H₆⁵⁺ as a chain of three pairs, lowest δ state: a lower bound from the local energy, built term by term

An electron moves around these fixed nuclei, with positions (x, y, z) in bohr:
  1: charge 1 at (0, 0, −8.12)
  2: charge 1 at (0, 0, −5.32)
  3: charge 1 at (0, 0, −1.4)
  4: charge 1 at (0, 0, 1.4)
  5: charge 1 at (0, 0, 5.32)
  6: charge 1 at (0, 0, 8.12)
E is the lowest level that is odd in x and y. In atomic units, without the constant repulsion between the nuclei, H = −∇²/2 + V, where V is the sum over the nuclei of −(charge)/(distance from the nucleus). The lowest such state is χ = xy times a positive function, as it has no nodes beyond those that its symmetry forces. Since ∇²χ = 0, ∇²(χf) = χΔf, where Δf = ∇²f + 2∇χ·∇f/χ.
A variational calculation with many Gaussians gives E ≈ −0.7342 (computed). The task is to prove a lower bound without a basis set.

Terms that are alike share a coefficient, and are written as sums:
  Σ is over all the nuclei
  Σ_A is over nuclei 1 and 6
  Σ_B is over nuclei 2 and 5
  Σ_C is over nuclei 3 and 4
  Σ_K is over the pairs (1, 2) and (6, 5), 2.8 apart
  Σ_L is over the pair (3, 4), 2.8 apart
  Σ_M is over the pairs (2, 3) and (5, 4), 3.9 apart
Inside a sum, a is the electron's distance from the first nucleus and b from the second. So |∇a| = 1 and Δa = 6/a, and c = ∇a·∇b is the cosine of the angle between the directions to the two nuclei. Also r² = x² + y² + z².

The local energy of φ = χ exp(−S) is
  W = Hφ/φ = V + ΔS/2 − |∇S|²/2.
For any state ψ of this symmetry, integration by parts gives ⟨ψ|H − W|ψ⟩ = ∫|∇ψ − ψ∇φ/φ|²/2 ≥ 0, so E ≥ inf W (Barta's inequality). Here S must be finite inside the region. It may have cusps, but no kink across a surface, which would add a delta function to W. W is concave in the coefficients of S, so optimizing them is a convex problem with one constraint for each configuration, and only a few constraints are active. Adding a multiple of f to S changes W at the rate Δf/2 − ∇S·∇f. It can raise the best bound by at most its coefficient times the sum of these rates, weighted by the active constraints' Lagrange multipliers. Limits are for ε → 0⁺. Where W diverges, the constraint is that its leading coefficient is not negative, and the rates are those of that coefficient. The rates use the printed coefficients. Multipliers and optimized values are only computed. The multipliers add up to 1, apart from those where W diverges, and negligible ones are left out. “Proved” means that W ≥ the bound was verified for all configurations by interval arithmetic on boxes, with 1/r as a coordinate far away, and with each pole bounded through its coefficient. Proved bounds are rounded down, and the gaps and their percentages come from the bounds and E as printed.

Start with S = α Σ_A(a) + β Σ_B(a) + γ Σ_C(a), a product of orbitals on all the nuclei. W's poles at the nuclei must not be negative, so α ≥ 1/3, β ≥ 1/3 and γ ≥ 1/3. But far away all the ∇a are parallel, so |∇S|² tends to at least 4, and the best bound is only −2. S needs each cusp only near its own nucleus.

Each new term comes from a scan of simple ones, with additive constants sized from the variational calculation. Every candidate in turn is added, with all the coefficients roughly optimized, and one is picked by how close its bound comes to the computed E, with a penalty for a long formula. The other candidates shown are sampled afterwards, favouring those that gain, but leaving out any that beat it or nearly tie. Pairs of the candidates shown are tried too, though some may be skipped. A pair is kept only if it looks clearly better than those tried that include the term picked and have no tiny coefficient. The search also tries dropping a term that it added earlier, or changing any additive constant in it. These tries are reported only when they are adopted.

Round 1. About 180 candidates are tried for a term δf, including these:
  f = ln(Σ_A(exp(−0.3a)) + Σ_B(exp(−0.3a)) + 2 Σ_C(exp(−0.3a))).
  f = Σ_M(1/(10 + ab)), Δf = Σ_M(−6a/(b(10 + ab)²) − 6b/(a(10 + ab)²) − 2c/(10 + ab)² + 2a²/(10 + ab)³ + 2b²/(10 + ab)³ + 4abc/(10 + ab)³).
  f = Σ_M(a/(1 + b)), Δf = Σ_M(6/(a(1 + b)) − 6a/(b(1 + b)²) − 2c/(1 + b)² + 2a/(1 + b)³).
  f = Σ_K(a/(a + b)), Δf = Σ_K(6/(a(a + b)) − 2(4 + c)/(a + b)² − 6a/(b(a + b)²) + 4a(1 + c)/(a + b)³).
  f = Σ_A(ln(3 + a)), Δf = Σ_A(6/(a(3 + a)) − 1/(3 + a)²).
  f = Σ_K((a − b)³), Δf = Σ_K(−18a²/b + 66a + 18b²/a − 66b − 12ac + 12bc).
  f = Σ_M(b/(1 + a)), Δf = Σ_M(6/(b(1 + a)) − 6b/(a(1 + a)²) − 2c/(1 + a)² + 2b/(1 + a)³).
With all the coefficients optimized again:
  f | best δ | bound
  ln(Σ_A(exp(−0.3a)) + Σ_B(exp(−0.3a)) + 2 Σ_C(exp(−0.3a))) | −1.9 | −0.738
  Σ_M(1/(10 + ab)) | −20 | −0.778
  Σ_M(a/(1 + b)) | −0.57 | −1.054
  Σ_K(a/(a + b)) | no gain (meaning under about 1% of what is left to gain)
  Σ_A(ln(3 + a)) | 8.1 | −0.774
  Σ_K((a − b)³) | no gain
  Σ_M(b/(1 + a)) | −0.47 | −1.101
Keep ln(Σ_A(exp(−0.3a)) + Σ_B(exp(−0.3a)) + 2 Σ_C(exp(−0.3a))), so that S = α Σ_A(a) + β Σ_B(a) + γ Σ_C(a) + δ ln(Σ_A(exp(−0.3a)) + Σ_B(exp(−0.3a)) + 2 Σ_C(exp(−0.3a))).
With δ = −1.91, γ = 0.046, β = 0.096 and α = 0.103, E ≥ −0.7382 is proved, which leaves a gap of 0.0040 to the computed E.
At the optimum, the active constraints are:
  (1) (3.6, 0, 0), 3.9 from nuclei 3 and 4: multiplier 0.848
  (2) (3.3, 0, 4.8), 3.3 from nucleus 5: multiplier 0.08
  (3) (0, 0, 11.3), 3.2 from nucleus 6: multiplier 0.07
  (4) (0, 0, 5.7), 0.38 from nucleus 5: multiplier 0.002

Round 2. About 140 candidates are tried for a term ηf, including these:
  f = ln(Σ_A(exp(−0.25a)) + 2 Σ_B(exp(−0.25a)) + Σ_C(exp(−0.25a))).
  f = Σ_K((a − b)³).
  f = Σ_C(a²/(10 + a)), Δf = Σ_C(14/(10 + a) − 10a/(10 + a)² + 2a²/(10 + a)³).
  f = Σ_L(ab/(1 + a + b)), Δf = Σ_L(6a/(b(1 + a + b)) + 6b/(a(1 + a + b)) + 2c/(1 + a + b) − 2a(4 + c)/(1 + a + b)² − 2b(4 + c)/(1 + a + b)² + 4ab(1 + c)/(1 + a + b)³).
  f = Σ_B(√(50 + a²)), Δf = Σ_B(7/√(50 + a²) − a²/((50 + a²)√(50 + a²))).
With all the coefficients optimized again:
  f | rates at (1), (2), (3), (4) | weighted sum | best η | bound
  ln(Σ_A(exp(−0.25a)) + 2 Σ_B(exp(−0.25a)) + Σ_C(exp(−0.25a))) | 0.0012, −0.022, 0.10, −1.2 | 0.0039 | 0.47 | −0.7372
  Σ_K((a − b)³) | −0.0094, 1.8, 9.8, −45 | 0.73 | 0.00062 | −0.7379
  Σ_C(a²/(10 + a)) | 0.15, −0.12, −1.2, −0.021 | 0.034 | 0.099 | −0.7362
  Σ_L(ab/(1 + a + b)) | 0.025, −0.065, −0.40, 0.0031 | −0.012 | −0.079 | −0.7373
  Σ_B(√(50 + a²)) | 0.12, −0.028, −1.1, 0.19 | 0.023 | 0.13 | −0.7360
Keep Σ_B(√(50 + a²)), so that S = α Σ_A(a) + β Σ_B(a) + γ Σ_C(a) + δ ln(Σ_A(exp(−0.3a)) + Σ_B(exp(−0.3a)) + 2 Σ_C(exp(−0.3a))) + η Σ_B(√(50 + a²)).
With η = 0.135, δ = −2.31, γ = −0.009, β = 0.066 and α = 0.027, E ≥ −0.73603 is proved, which leaves a gap of 0.0018.
At the optimum, the active constraints are:
  (1) (3.1, 0, 0), 3.4 from nuclei 3 and 4: multiplier 0.55
  (2) (3.1, 0, 4.7), 3.2 from nucleus 5: multiplier 0.24
  (3) (6.5, 0, 0), 6.6 from nuclei 3 and 4: multiplier 0.17
  (4) (0, 0, 13.8), 5.7 from nucleus 6: multiplier 0.04

Round 3. About 130 candidates are tried for a term ζf, including these:
  f = Σ_K(ln(a + b)), Δf = Σ_K(6/(a(a + b)) + 6/(b(a + b)) − 2(1 + c)/(a + b)²).
  f = Σ_L((a − b)²/(a + b)²), Δf = Σ_L(12(a − b)/(a(a + b)²) − 12(a − b)/(b(a + b)²) + 4(1 − c)/(a + b)² − 12(a − b)²/(a(a + b)³) − 12(a − b)²/(b(a + b)³) + 12(1 + c)(a − b)²/(a + b)⁴).
  f = z²/(5 + r²)², Δf = 2/(5 + r²)² − 44z²/(5 + r²)³ + 24r²z²/(5 + r²)⁴.
  f = 1/Σ(a), for which, with m for the sum, ∇m = Σ((1)∇a), Δm = Σ(6/a) and Δf = 2|∇m|²/m³ − Δm/m².
  f = Σ_M(1/(50 + ab)), Δf = Σ_M(−6a/(b(50 + ab)²) − 6b/(a(50 + ab)²) − 2c/(50 + ab)² + 2a²/(50 + ab)³ + 2b²/(50 + ab)³ + 4abc/(50 + ab)³).
With all the coefficients optimized again:
  f | rates at (1), (2), (3), (4) | weighted sum | best ζ | bound
  Σ_K(ln(a + b)) | 0.0114, 0.0487, −0.0764, −0.149 | −0.00099 | no gain
  Σ_L((a − b)²/(a + b)²) | 0.015, 0.0015, 0.0010, 0.0011 | 0.0088 | 0.037 | −0.73565
  z²/(5 + r²)² | 0.0047, −0.00026, 0.00045, 0.00051 | 0.0026 | 0.47 | −0.73497
  1/Σ(a) | −0.00042, 0.00016, 0.00098, 0.00078 | 0.0000052 | no gain
  Σ_M(1/(50 + ab)) | −0.000595, −0.00000101, 0.00125, 0.00105 | −0.000073 | −18 | −0.73538
Keep z²/(5 + r²)², so that S = α Σ_A(a) + β Σ_B(a) + γ Σ_C(a) + δ ln(Σ_A(exp(−0.3a)) + Σ_B(exp(−0.3a)) + 2 Σ_C(exp(−0.3a))) + η Σ_B(√(50 + a²)) + ζz²/(5 + r²)².
With ζ = 0.46, η = 0.136, δ = −2.31, γ = −0.014, β = 0.074 and α = 0.0226, E ≥ −0.735 is proved, which leaves a gap of 0.00080.
At the optimum, the active constraints are:
  (1) (2.7, 0, 1.3), 2.7 from nucleus 4: multiplier 0.42
  (2) (3.8, 0, 3.6), 4.2 from nucleus 5: multiplier 0.41
  (3) (6.8, 0, 0), 6.9 from nuclei 3 and 4: multiplier 0.15
  (4) (0, 0, 13.7), 5.6 from nucleus 6: multiplier 0.02

Round 4. About 130 candidates are tried for a term κf, including these:
  f = ln(Σ(1/(2 + a))), for which, with m for the sum, ∇m = Σ((−1/(2 + a)²)∇a), Δm = Σ(2/(2 + a)³ − 6/(a(2 + a)²)) and Δf = Δm/m − |∇m|²/m².
  f = Σ_A(ln(1 + a)), Δf = Σ_A(6/(a(1 + a)) − 1/(1 + a)²).
  f = ln(Σ(1/(30 + a²))), for which, with m for the sum, ∇m = Σ((−2a/(30 + a²)²)∇a), Δm = Σ(8a²/(30 + a²)³ − 14/(30 + a²)²) and Δf = Δm/m − |∇m|²/m².
  f = Σ_M(1/(a + b)), Δf = Σ_M(−6/(a(a + b)²) − 6/(b(a + b)²) + 4(1 + c)/(a + b)³).
  f = Σ_K(a/(a + b)).
  f = ln(Σ(1/(50 + a²))), for which, with m for the sum, ∇m = Σ((−2a/(50 + a²)²)∇a), Δm = Σ(8a²/(50 + a²)³ − 14/(50 + a²)²) and Δf = Δm/m − |∇m|²/m².
With all the coefficients optimized again:
  f | rates at (1), (2), (3), (4) | weighted sum | best κ | bound
  ln(Σ(1/(2 + a))) | −0.0264, 0.0118, 0.0444, 0.0662 | 0.0017 | 0.12 | −0.73481
  Σ_A(ln(1 + a)) | 0.0221, 0.00433, −0.0592, −0.138 | −0.00058 | −0.083 | −0.73494
  ln(Σ(1/(30 + a²))) | −0.042, 0.0046, 0.074, 0.11 | −0.0025 | −0.071 | −0.73484
  Σ_M(1/(a + b)) | −0.0060, 0.0064, 0.0088, 0.0058 | 0.0015 | 0.16 | −0.73474
  Σ_K(a/(a + b)) | −0.0061, 0.0050, 0.0082, −0.0034 | 0.00065 | 0.095 | −0.73491
  ln(Σ(1/(50 + a²))) | −0.031, 0.0020, 0.058, 0.090 | −0.0017 | −0.090 | −0.73487
Keep Σ_M(1/(a + b)), so that S = α Σ_A(a) + β Σ_B(a) + γ Σ_C(a) + δ ln(Σ_A(exp(−0.3a)) + Σ_B(exp(−0.3a)) + 2 Σ_C(exp(−0.3a))) + η Σ_B(√(50 + a²)) + ζz²/(5 + r²)² + κ Σ_M(1/(a + b)).
With κ = 0.16, ζ = 0.36, η = 0.12, δ = −2.285, γ = −0.0074, β = 0.078 and α = 0.0293, E ≥ −0.73477 is proved, which leaves a gap of 0.00057.

In all, S = 0.0293 Σ_A(a) + 0.078 Σ_B(a) − 0.0074 Σ_C(a) − 2.285 ln(Σ_A(exp(−0.3a)) + Σ_B(exp(−0.3a)) + 2 Σ_C(exp(−0.3a))) + 0.12 Σ_B(√(50 + a²)) + 0.36z²/(5 + r²)² + 0.16 Σ_M(1/(a + b))
gives E ≥ −0.73477. The gap is 0.078% of the binding energy, −E.